Grand potential of free fermions on a three-dimensional net with coordination 4 and 6 at T = 1/2

The infinite net has sites A, B, C and D in each cell (r₁,r₂,r₃). The bonds are A–B, A–B(1,0,0), A–D, A–D(0,0,−1), B–C, B–C(0,1,0), B–C(0,0,−1), B–C(0,1,−1), C–D, C–D(−1,0,0) and their translates, where a bare letter means cell 0. Spinless fermions hop with the one-particle matrix h, whose elements are −1 on every bond, with site energies −1 measured from the chemical potential. With Boltzmann's constant 1, bound W = −1/2 − T ln 2 − Ω, where Ω is the grand potential per site.

Bounds are rounded outwards (lower ones down, upper ones up), and the gaps between them come from the printed numbers. The factor by which the site weights grow is rounded up to a multiple of 1/2.

Over h's eigenvalues ε, Ω = ⟨ε⟩/2 − T⟨ln 2cosh(ε/2T)⟩. So W is the mean of g(x) = (1/2) ln cosh(√x) over the spectrum of x = h². As a sum of T ln(1 + x/ν²) over Matsubara frequencies ν, g has derivatives of alternating sign. The absolute entries of h map the site weights (2, 3, 3, 2) to (12, 19, 19, 12), at most 13/2 times as much, so x ≤ 169/4.

Summing the squares in a row of hᵏ gives the diagonal of h²ᵏ.
At A and D, h²: 5×1² = 5; h⁴: 5² + 8×2² + 8×1² = 65; h⁶: 2×14² + 13² + 2×12² + 4×6² + 6×4² + 12×3² + 8×2² + 12×1² = 1241; h⁸: 65² + 2×48² + 4×45² + 2×40² + 4×27² + 4×24² + 6×16² + 4×12² + 10×8² + 8×7² + 4×6² + 4×5² + 24×4² + 4×3² + 16×2² + 8×1² = 29233.
At B and C, h²: 7×1² = 7; h⁴: 7² + 14×2² + 10×1² = 115; h⁶: 19² + 2×18² + 2×16² + 2×14² + 8×6² + 6×4² + 22×3² + 10×2² + 10×1² = 2545.

For k = 0, 1, …, the moments mₖ = ⟨xᵏ⟩ begin 1, 6, 90, 1893, 47290, 1304151, 38319033, 1176482824. The means of (169/4 − x)xᵏ begin 145/4, 327/2, 3819/2, 130757/4, 1387703/2, 67125387/4.

A Gauss, Radau or Lobatto rule replaces the spectrum by a few weighted nodes with the same moments up to order K, fixing none, one or both ends of x's range as nodes. The others are the roots of a polynomial that is orthogonal under the weight which vanishes at those ends. The rule integrates a Hermite interpolant of g, whose remainder has one sign, so rules with a node at 0 give lower bounds and the others upper bounds.
K = 1: Lobatto gives (145/169) g(0) + (24/169) g(169/4), so W ≥ 0.412.
   Gauss gives g(6), so W ≤ 0.882.
K = 2: Radau gives (3/5) g(0) + (2/5) g(15), so W ≥ 0.636.
   Radau gives 0.9605 g(654/145) + 0.03947 g(169/4) ≈ 0.694 + 0.115, so W ≤ 0.809.
K = 3: Lobatto gives 0.5266 g(0) + 0.45794 g(1273/109) + 0.015427 g(169/4) ≈ 0 + 0.6240 + 0.0448, so W ≥ 0.668.
   Gauss, from the roots of 18x² − 451x + 1086, gives 0.8321 g(2.699) + 0.1679 g(22.36) ≈ 0.4104 + 0.3388, so W ≤ 0.750.
K = 4: Radau, from the roots of 1086x² − 37790x + 224217, gives 0.4247 g(0) + 0.4920 g(7.588) + 0.08330 g(27.21) ≈ 0 + 0.508 + 0.188, so W ≥ 0.696.
   Radau, from the roots of 679794x² − 13964513x + 27176034, gives 0.77420 g(2.1767) + 0.21878 g(18.366) + 0.0070244 g(169/4) ≈ 0.323 + 0.393 + 0.020, so W ≤ 0.736.
K = 5: Lobatto, from the roots of x² − 30.04x + 150.9, gives 0.3871 g(0) + 0.4955 g(6.377) + 0.1140 g(23.66) + 0.003365 g(169/4) ≈ 0 + 0.4555 + 0.2378 + 0.0098, so W ≥ 0.703.
   Gauss, from the roots of 285651x³ − 12608178x² + 125830613x − 160985001, gives 0.6691 g(1.496) + 0.28201 g(12.496) + 0.04893 g(30.15) ≈ 0.2051 + 0.4008 + 0.1174, so W ≤ 0.724.

Gaps are relative to the last row's midpoint, W ≈ 0.713, and some odd K are skipped.
K | W ≥ | W ≤ | gap/W
6 | 0.708 | 0.720 | 1.7%
7 | 0.7103 | 0.7160 | 0.80%
8 | 0.7117 | 0.7149 | 0.45%
10 | 0.71257 | 0.71353 | 0.13%
12 | 0.71284 | 0.71315 | 0.043%
14 | 0.712938 | 0.713035 | 0.014%
These rules and 14 exact moments took 0.6 s. The high-temperature series begins 3/2 − 15/4 + 631/30 − 80393/504 ≈ −140.7, with growing terms. Over a range of T, K = 8 gives:
T | W ≥ | W ≤
2 | 0.330607 | 0.330608
1 | 0.528937 | 0.528999
1/2 | 0.7117 | 0.7149
1/4 | 0.829 | 0.850
1/8 | 0.891 | 0.933

Now reverse the hopping's sign on the B–C(0,0,−1) bonds.
At A and D, h²: 5×1² = 5; h⁴: 5² + 6×2² + 8×1² = 57; h⁶: 13² + 3×12² + 8² + 2×6² + 10×3² + 8×2² + 14×1² = 873.
At B and C, h²: 7×1² = 7; h⁴: 7² + 8×2² + 10×1² = 91; h⁶: 19² + 14² + 4×12² + 10² + 2×6² + 12×3² + 10×2² + 20×1² = 1473.
The moments become 1, 6, 74, 1173, 21082, 407331, …, first differing at m₂. With the same K for both models, it takes K = 5 to prove that this lowers Ω, by W ≥ 0.737 against the old bound, W ≤ 0.724.